Weighted Anderson clusters for a spin-(1, 1, ½, ½) Heisenberg strip with four sites and one hexagon per cell

Each cell n ∈ ℤ has spins aₙ, bₙ, cₙ and dₙ of lengths 1, 1, ½ and ½ (ħ = 1), and

H = Σₙ [−aₙ·bₙ − aₙ·cₙ − dₙ·bₙ₊₁ + 0.5 (bₙ·aₙ₊₁ + cₙ·dₙ)].

Bound the ground-state energy per cell, e, by sharing each coupling among its copies in a finite cluster, equally and then optimally.

Gaps and percentage ranges come from the printed, rounded bounds, and the ranges are rounded outwards (lower ends down, upper ends up).

If the translates of K add up to H, then e is at least K's lowest level. All bounds are verified and rounded outwards. On the consecutive sites a₁, b₁, c₁, d₁, a₂, b₂, c₂, d₂ (written a₁…d₂), equal shares give

K = −(1/2) (a₁·b₁ + a₂·b₂ + a₁·c₁ + a₂·c₂) − d₁·b₂ + (1/2) b₁·a₂ + (1/4) (c₁·d₁ + c₂·d₂).

The lowest sectors of K begin at −2.9521 for total spin 0 (30 multiplets), −2.897 for 1 (72), −2.783 for 2 (76) and −2.609 for 3 (52). So e ≥ −2.953.

The lowest multiplet has ⟨a₁·b₁⟩ = 0.960 and ⟨a₂·b₂⟩ = 0.956; ⟨a₁·c₁⟩ = 0.49 and ⟨a₂·c₂⟩ = 0.42; ⟨c₁·d₁⟩ = −0.44 and ⟨c₂·d₂⟩ = −0.56. To first order, moving part of a positive coupling to a copy with a higher mean, or of a negative coupling to a copy with a lower mean, raises the level. Optimizing and rounding gives

K = −0.25 a₁·b₁ − 0.75 a₂·b₂ − a₂·c₂ − d₁·b₂ + 0.5 b₁·a₂ + 0.25 c₁·d₁ + 0.25 c₂·d₂.

The lowest sectors of K begin at −2.935 for total spin 0, −2.888 for 1, −2.787 for 2 and −2.626 for 3. So e ≥ −2.935.

Matrix-product states of bond dimension χ give e ≤ −2.690 (χ = 2), −2.768 (χ = 4), −2.790 (χ = 8), −2.798 (χ = 16) and −2.800 (χ = 32 to 48). For 10 of the 19 clusters tried, picked by their results, the table has the lower bound with equal shares, that level's total spin, and the bound with optimized shares. A gap is the distance to −2.800 as a fraction of |e| ≈ 2.800.

cluster | spins | states | equal shares | total spin | gap | optimized | gap | time
b₁…c₂ | 6 | 216 | −2.958 | 3/2 | 5.6% | −2.958 | 5.6% | 0.01 s
b₁…d₂ | 7 | 432 | −2.936 | 1 | 4.9% | −2.936 | 4.9% | 0.02 s
b₁…a₃ | 8 | 1296 | −2.919 | 0 | 4.3% | −2.919 | 4.3% | 0.01 s
c₁…c₃ | 9 | 2592 | −2.924 | ½ | 4.4% | −2.913 | 4.0% | 0.2 s
d₁…d₃ | 9 | 2592 | −2.924 | ½ | 4.4% | −2.913 | 4.0% | 0.1 s
a₁…a₃ | 9 | 3888 | −2.894 | 1 | 3.4% | −2.875 | 2.7% | 0.1 s
b₁…b₃ | 9 | 3888 | −2.894 | 1 | 3.4% | −2.875 | 2.7% | 0.2 s
b₁…c₃ | 10 | 7776 | −2.886 | 3/2 | 3.1% | −2.863 | 2.3% | 0.3 s
b₁…d₃ | 11 | 15552 | −2.880 | 1 | 2.9% | −2.859 | 2.1% | 0.6 s
c₁…a₄ | 11 | 15552 | −2.880 | 1 | 2.9% | −2.859 | 2.1% | 0.7 s

So −2.859 ≤ e ≤ −2.800. The lower bound comes from the row c₁…a₄, whose shares are listed below. Optimized, a₁…a₃ already beats the −2.880 of eleven spins with equal shares. The cluster c₁…c₃, which cuts a₁·c₁, b₁·a₂ on the left and b₃·a₄, c₃·d₃ on the right, leaves an optimized gap of 0.113, which is 1.5 times the 0.075 of b₁…b₃, which cuts a₁·b₁, a₁·c₁, d₀·b₁ on the left and a₃·c₃, b₃·a₄ on the right. On c₁…c₃ optimizing gains 0.011. With the rest kept equal, reweighting aₙ·bₙ, aₙ·cₙ and dₙ·bₙ₊₁ alone recovers 92% of the unrounded gain; cₙ·dₙ alone, 35% (separate gains need not add up).

On c₁…a₄, the rounded shares below, listed from left to right, prove e ≥ −2.859. At the optimum, some state of the lowest level gives all copies of a term one mean. The means are uncertified.

term | copies' means at equal shares | new shares | common mean at the optimum | trial state
aₙ·bₙ | 0.98, 0.94 | −0.28, −0.72 | 0.965 | 0.961
aₙ·cₙ | 0.49, 0.47 | −0.13, −0.87 | 0.478 | 0.475
dₙ·bₙ₊₁ | 0.47, 0.48 | −0.54, −0.46 | 0.475 | 0.475
bₙ·aₙ₊₁ | −1.39, −1.57 | 0.36, 0.14 | −1.439 | −1.364
cₙ·dₙ | −0.49, −0.39, −0.48 | 0.12, 0.16, 0.22 | −0.441 | −0.414

The classical energy is −2.625, so fluctuations deepen it by 6.6 to 9.0%. Linear spin-wave theory gives −2.7762, above [−2.859, −2.800].

With coupling J on bₙ·aₙ₊₁ and cₙ·dₙ, the cluster a₁…d₂ has these rounded best shares. The upper bounds use χ ≤ 16.

J | equal-share bound | shares of aₙ·bₙ | aₙ·cₙ | cₙ·dₙ | e ≥ | e ≤
0.25 | −2.450 | −0.15, −0.85 | 0.05, −1.05 | 0.1, 0.15 | −2.445 | −2.376
0.75 | −3.492 | −0.2, −0.8 | 0.1, −1.1 | 0.3, 0.45 | −3.457 | −3.260
1 | −4.059 | −0.2, −0.8 | 0.15, −1.15 | 0.45, 0.55 | −4.004 | −3.758
1.5 | −5.246 | −0.2, −0.8 | 0.2, −1.2 | 0.7, 0.8 | −5.162 | −4.848